Pairing of 16 active spin-½ atoms in shells of a 2:1 prolate trap: quasi-spin bounds

Above three frozen levels, the model keeps five levels at ε = 0, 1, 2, 3, 4 (in model units), with room for Ω = 3, 6, 6, 10, 10 time-reversed pairs. All 16 spin-½ atoms are paired (seniority 0). With p_j pairs in level j, and S₊ = Σ S_j₊ creating a pair in any state,
H = 2 p₂ + 4 p₃ + 6 p₄ + 8 p₅ − G S₊S₋, G = 0.3.
Bound the lowest energy E in this sector.

Bounds are rounded outwards (lower ones down, upper ones up), and the terms that go into them to the safe side. Gaps come from the printed numbers, unless stated otherwise.

The levels are quasi-spins 3/2, 3, 3, 5, 5, with S_j₊S_j₋ = p_j(Ω_j − p_j + 1). The Fermi sea p = (3, 5, 0, 0, 0) gives E ≤ 10 − 0.3·(3·1 + 5·2) = 6.1. The total quasi-spin is ≤ 35/2, so its Casimir gives S₊S₋ ≤ 8·28 = 224 and E ≥ 10 − 0.3·224 = −57.2. The state φ that attains 224 fills each level to 8/35, and has energy (8/35)·176 − 67.2 ≤ −26.9.

Pair vibrations (RPA). Close the lowest two levels, with nine pairs and energy 12. Let b = S_j₋/√Ω_j above and S_j₊/√Ω_j below. Then b†b is at most the number of excitations and [b, b†] ≤ 1, so Bogoliubov's sum of squares for true bosons, if stable, still bounds H from below. Give the bosons the coupling 0.054, and bound the other 0.246 of G by the Casimir. The modes solve
3/z + 6/(z − 2) + 6/(4 − z) + 10/(6 − z) + 10/(8 − z) = 1/0.054.
At z = 2.83 the left side is at most 1.061 + 7.229 + 5.129 + 3.155 + 1.935 < 1/0.054, so this chemical potential is stable, and the roots below that are ≤ 0.18 and 2.83. Their shifts from the closed levels give the zero-point energy, and the missing pair counts at the chemical potential, so E ≥ 12 − 2.83 − (0.18 − 0) − (2.83 − 2) − 0.246·224 ≥ −47.0.

Cauchy–Schwarz. With weights w = 0.12, 0.2, 0.18, 0.27, 0.23 of sum 1, S₊S₋ ≤ Σ S_j₊S_j₋/w_j, so H ≥ Σ f_j(p_j) with convex f_j:
f₁ = −(0.3/0.12) p(4 − p), increments −7.5, −2.5, 2.5
f₂ = 2 p − (0.3/0.2) p(7 − p), increments −7.0, −4.0, −1.0, 2.0, 5.0, 8.0
f₃ = 4 p − (0.3/0.18) p(7 − p), increments −6.0, −2.7, 0.7, 4.0, 7.3, 10.7
f₄ = 6 p − (0.3/0.27) p(11 − p), increments −5.1, −2.9, −0.7, 1.6, …, 14.9
f₅ = 8 p − (0.3/0.23) p(11 − p), increments −5.0, −2.4, 0.2, 2.8, …, 18.4
The 8 smallest increments end at −2.7 (next: −2.5) and give p = (1, 2, 2, 2, 1), so E ≥ −7.5 − 11 − 8.67 − 8 − 5.05 ≥ −40.3.

Two-level pieces. Write H as a sum of four pieces, each with one step of the spectrum and a share of G, so that E is at least the sum of their minima. With q pairs above level k, a piece is tridiagonal in q, for two quasi-spins that Perron–Frobenius makes maximal.
k | piece | quasi-spins | q | lowest ≥
1 | 2 q − 0.063 S₊S₋ | 3/2, 16 | 5 to 8 | −0.74
2 | 2 q − 0.09 S₊S₋ | 9/2, 13 | 0 to 8 | −10.07
3 | 2 q − 0.09 S₊S₋ | 15/2, 10 | 0 to 8 | −13.04
4 | 2 q − 0.057 S₊S₋ | 25/2, 5 | 0 to 8 | −10.13
Piece 1 has diagonal (0.991, 1.542, 2.345, 3.4) and off-diagonal −0.063·(√486, √728, √600). Shifted by 0.74, its pivots are 1.73, 1.17, 0.610, 0.24 > 0.
Summing all four, E ≥ −33.98.

Barta. No off-diagonal element of H is positive, so E is at least the least local energy Hψ/ψ of any ψ > 0. With the amplitude Π x_j^p_j on each placement of the 8 pairs, Hψ/ψ = Σ 2ε_j p_j − G[8 + (Σ p_j/x_j)(Σ (Ω_j − p_j) x_j)]. For x = 1, 0.803, 0.633, 0.53, 0.455, the five lowest of the 415 fillings p and the highest are
(3, 0, 5, 0, 0): 20 − 0.3·(8 + 10.899·15.301) ≥ −32.43
(0, 0, 6, 2, 0): 36 − 0.3·(8 + 13.2523·16.608) ≥ −32.43
(0, 0, 0, 0, 8): 64 − 0.3·(8 + 17.5825·17.826) ≥ −32.43
(0, 0, 0, 8, 0): 48 − 0.3·(8 + 15.095·17.226) ≥ −32.41
(3, 5, 0, 0, 0): 10 − 0.3·(8 + 9.227·14.451) ≥ −32.41
(0, 5, 0, 0, 3): 34 − 0.3·(8 + 12.8201·16.086) ≥ −30.27
So E ≥ −32.43.

The projected BCS state (S₁₊ + 0.8 S₂₊ + 0.64 S₃₊ + 0.53 S₄₊ + 0.45 S₅₊)⁸|0⟩/8! has a squared norm of about 12638, the t⁸ coefficient of (1 + t)³ (1 + 0.64 t)⁶ (1 + 0.4096 t)⁶ (1 + 0.2809 t)¹⁰ (1 + 0.2025 t)¹⁰. It has ⟨p⟩ ≈ 1.35, 2.03, 1.46, 1.80, 1.36 and, from unrounded values, Σ 2ε_j⟨p_j⟩ ≤ 31.5508 and ⟨S₊S₋⟩ ≥ 209.3055, so E ≤ 31.5508 − 0.3·209.3055 ≤ −31.240. Barta's least and greatest local energies Hψ/ψ for a converged ψ > 0 (415 components, 20 ms) give −31.244 ≤ E ≤ −31.243, with ⟨p⟩ ≈ 1.35, 2.02, 1.48, 1.80, 1.35. That upper bound is a gain of 37.343 on the sea, of which this projected state misses 0.0080%.

The column G = 0.3 gives the gap from each lower bound above to −31.243, as a share of that gain. The other two use their own gains, and retuned, unrounded bounds.
method | G = 0.075 | G = 0.3 | G = 1.2 | time
Casimir | 1047% | 70% | 13% | <1 ms
bosons | 303% | 42% | 8.4% | 0.1 s
Cauchy–Schwarz | 147% | 24% | 16% | 40 ms
two-level pieces | 179% | 7.3% | 0.31% | 50 ms
Barta | 120% | 3.2% | 0.12% | 50 ms